A ground-state bootstrap for a spin-½ chain with XIX, YY and Z terms

Each site n ∈ ℤ has a spin ½, with Pauli matrices Xₙ, Yₙ, Zₙ, and

H = Σₙ [−XₙXₙ₊₂ + 0.5 YₙYₙ₊₁ − Zₙ].

Without a trial state, bound ⟨Zₙ⟩ and the energy per site, e, in every translation-invariant ground state.

Bounds are rounded outwards (lower ones down, upper ones up). Widths and percentages come from the printed bounds.

A ground state is stationary and no local operator A can lower its energy, so ⟨[H, A]⟩ = 0 and ⟨A†[H, A]⟩ ≥ 0. Here

[H, Xₙ] = 2i(−Yₙ − 0.5Yₙ₋₁Zₙ − 0.5ZₙYₙ₊₁),
[H, Yₙ] = 2i(Xₙ − Xₙ₋₂Zₙ − ZₙXₙ₊₂),
[H, Zₙ] = 2i(0.5Yₙ₋₁Xₙ + 0.5XₙYₙ₊₁ + Xₙ₋₂Yₙ + YₙXₙ₊₂).

A semidefinite program over locally translation-invariant density matrices on four spins gives only ⟨Zₙ⟩ ≥ −1. Each line adds one equation, or the real part of one inequality, rescaled and with its strings translated to the origin. It was picked for its gain and brevity, from up to 12 violated ones tried at that step. Its value at the previous optimum and the program's new bound follow. Any last steps that gained almost nothing are left out.
- A = 2X₁X₂ + iX₁Y₂ + iY₁X₂: ⟨16Z₁ + X₁X₂ − 6Y₁Y₂ − 8Z₁Z₂ + 4X₁X₃ + 2Y₁Y₂Z₃ + 2Z₁Y₂Y₃⟩ ≥ 8 (was −24.00), and now ⟨Zₙ⟩ ≥ −0.127.
- A = X₁ − 2X₂ − 2iY₂: ⟨10Z₁ + 2X₁X₂ − 3Y₁Y₂ − 2Z₁Z₂ + 8X₁X₃ − 2X₁X₂Z₃ + Y₁Z₂Y₃ − 2X₁Z₂X₄⟩ ≥ 8 (was 2.44), and now ⟨Zₙ⟩ ≥ 0.005.
- A = X₁Y₂: ⟨Z₁ − 2X₁X₂ + 2Y₁Y₂ + 2X₁X₂Z₃ + Y₁Z₂Y₃ + 2X₁Z₂X₄⟩ = 0 (was −1.05), and now ⟨Zₙ⟩ ≥ 0.020.
- A = 2X₁ + iY₁: ⟨5Z₁ − 4Y₁Y₂ + 2X₁X₃⟩ ≥ 4 (was 2.11), and now ⟨Zₙ⟩ ≥ 0.059.

Starting afresh from ⟨Zₙ⟩ ≤ 1:
- A = X₁Y₂: ⟨Z₁ − 2X₁X₂ + 2Y₁Y₂ + 2X₁X₂Z₃ + Y₁Z₂Y₃ + 2X₁Z₂X₄⟩ = 0 (was 1.00), and now ⟨Zₙ⟩ ≤ 0.953.

Starting afresh from e ≤ 1.489:
- A = X₁X₂ + 2iY₁X₂ − Y₁Y₂: ⟨16Z₁ − 5Y₁Y₂ − 8Z₁Z₂ + 12X₁X₃ − 4X₁Z₂X₃ + 2Z₁Y₂Y₃ − 4X₁X₃Z₄⟩ ≥ 8 (was −27.86), and now e ≤ 0.281.
- A = 2X₁ + 2iY₁ + iY₁Z₂: ⟨5Z₁ − 2X₁X₂ − 5Y₁Y₂ + 4Z₁Z₂ + 12X₁X₃ + 4X₁Z₂X₃ + 4X₁X₃Z₄⟩ ≥ 8 (was −12.23), and now e ≤ −0.518.
- A = 2X₁ + 2iY₁ − X₂: ⟨10Z₁ + 2X₁X₂ − 3Y₁Y₂ − 2Z₁Z₂ + 8X₁X₃ + Y₁Z₂Y₃ − 2Z₁X₂X₃ − 2X₁Z₃X₄⟩ ≥ 8 (was 2.57), and now e ≤ −0.670.

The state may be averaged over complex conjugation and over the Pauli strings that commute with H, which settles many equations. With the remaining ones that fit the window (for single strings A within it), and the inequalities of all A on k adjacent spins, the bounds are as follows. Widths are those of e, relative to the estimate |e| ≈ 1.30232 from the trial state below.

spins | k | equations | ⟨Zₙ⟩ | e | width / |e| | time
3 | 1 | 0 | −0.001 to 1 | −1.501 to −0.999 | 39% | 0.08 s
4 | 2 | 2 | 0.275 to 0.953 | −1.431 to −1.023 | 31% | 0.1 s
5 | 3 | 12 | 0.438 to 0.894 | −1.361 to −1.112 | 19% | 0.6 s
6 | 3 | 56 | 0.482 to 0.882 | −1.359 to −1.115 | 19% | 8 s

A matrix-product state of bond dimension 32 has ⟨Zₙ⟩ = 0.6232 and proves e ≤ −1.30232. On six spins:

conditions | ⟨Zₙ⟩
equations only | −0.840 to 0.882
equations, k = 1 | 0.201 to 0.882
equations, k = 2 | 0.383 to 0.882
equations, k = 3 | 0.482 to 0.882
e ≤ −1.30232 only | 0.407 to 0.868
equations, k = 3, e ≤ −1.30232 | 0.510 to 0.762

On six spins positivity alone gives e ≥ −1.359, and commutators add nothing to these digits. Without a trial state, the best bounds are 0.482 ≤ ⟨Zₙ⟩ ≤ 0.882 and −1.359 ≤ e ≤ −1.115. They come from the first table's row for six spins. The programs' certificates are not printed.